Sums of squares for a spin-½ chain of period two with XIX, YYX, ZX and X terms

Each cell n ∈ ℤ has two spins ½, with Pauli matrices (Xₙ, Yₙ, Zₙ) and (X′ₙ, Y′ₙ, Z′ₙ), and

H = Σₙ [−XₙXₙ₊₁ + 0.5 (YₙY′ₙXₙ₊₁ + Z′ₙXₙ₊₁) + X′ₙ].

Bound the ground-state energy per cell, e, by writing H as a constant plus squares.

Bounds are rounded outwards (lower ones down, upper ones up), but values after ≈ are rounded to the nearest. Gaps come from the printed numbers.

Term by term, e ≥ −3. Anticommuting terms do better, with a term shared among its translates where that helps: (0.5Z′₁X₂ + X′₁)² = 1.25 and (−X₁X₂ + 0.25Y₁Y′₁X₂ + 0.25Y₂Y′₂X₃)² = 1.125, so e ≥ −√1.25 − √1.125 ≥ −2.179.

A square A†A has a nonnegative mean, and a Pauli string's lies in [−1, 1]. Write ≃ for equality once summed over translates.
A = 6 − 6X₁X₂ + Y₁Y′₁X₂ + Y₂Y′₂X₃ has A†A = 74 − 72X₁X₂ + 12Y₁Y′₁X₂ + 12Y₂Y′₂X₃ ≃ 74 − 72X₁X₂ + 24Y₁Y′₁X₂.
B = 7 + 6X′₁ + 3Z′₁X₂ + Y₁Y′₁X₂ has B†B = 95 + 84X′₁ + 42Z′₁X₂ + 14Y₁Y′₁X₂.
The summand of H is then ≃ (1/72) A†A + (1/84) B†B − 136/63, so e ≥ −136/63 ≈ −2.1587.

Matrix-product states of bond dimension χ give e ≤ −2.155375 (χ = 2) and −2.155377 (χ = 4 to 32). From its unrounded means, the best has ⟨A†A⟩ = 0.0733 and ⟨B†B⟩ = 0.196. With their weights these contribute 0.00102 + 0.00233 = 0.00335, which up to rounding is its excess over −136/63. The best product state found has −2.118034, which puts the correlation energy at about 0.037343. Gaps to −2.155377 below are fractions of that.

A semidefinite program finds the best squares built from all strings, of limited length, in a window of sites (ordered 1, 1′, 2, …), with leftover terms of H bounded by their size:

most factors | most sites spanned | window | strings | e ≥ | gap | time
1 | 1 | 4 | 13 | −2.619 | 12× | 0.02 s
1 | 1 | 12 | 37 | −2.619 | 12× | 0.03 s
2 | 2 | 4 | 40 | −2.1621 | 18% | 0.04 s
2 | 2 | 10 | 112 | −2.1611 | 15% | 0.2 s
2 | 3 | 6 | 100 | −2.15594 | 1.5% | 0.2 s
3 | 3 | 4 | 112 | −2.1621 | 18% | 0.09 s
3 | 3 | 6 | 208 | −2.155395 | 0.048% | 1 s
2 | 3 | 10 | 184 | −2.15581 | 1.2% | 1 s
3 | 3 | 8 | 304 | −2.155382 | 0.013% | 11 s
3 | 4 | 6 | 397 | −2.155385 | 0.021% | 5 s

So −2.155382 ≤ e ≤ −2.155377. The lower bound comes from the row (3, 3, 8), by a separate certificate that is not printed. The row (2, 3, 6) falls from −2.15594 to −2.15603 when the squares may not use YₙY′ₙ anywhere, −2.15603 without YₙZ′ₙ, −2.15602 without XₙZ′ₙ, −2.15602 without Z′ₙXₙ₊₁, −2.15602 without XₙXₙ₊₁, −2.15602 without Xₙ, −2.15601 without XₙY′ₙ and −2.15599 without ZₙZ′ₙ. Other strings, which it uses no more than these, were not tested.

uncertified mean | best row's optimum | trial state
XₙXₙ₊₁ | 0.978 | 0.978
YₙY′ₙXₙ₊₁ | −0.147 | −0.147
Z′ₙXₙ₊₁ | −0.435 | −0.435
X′ₙ | −0.886 | −0.887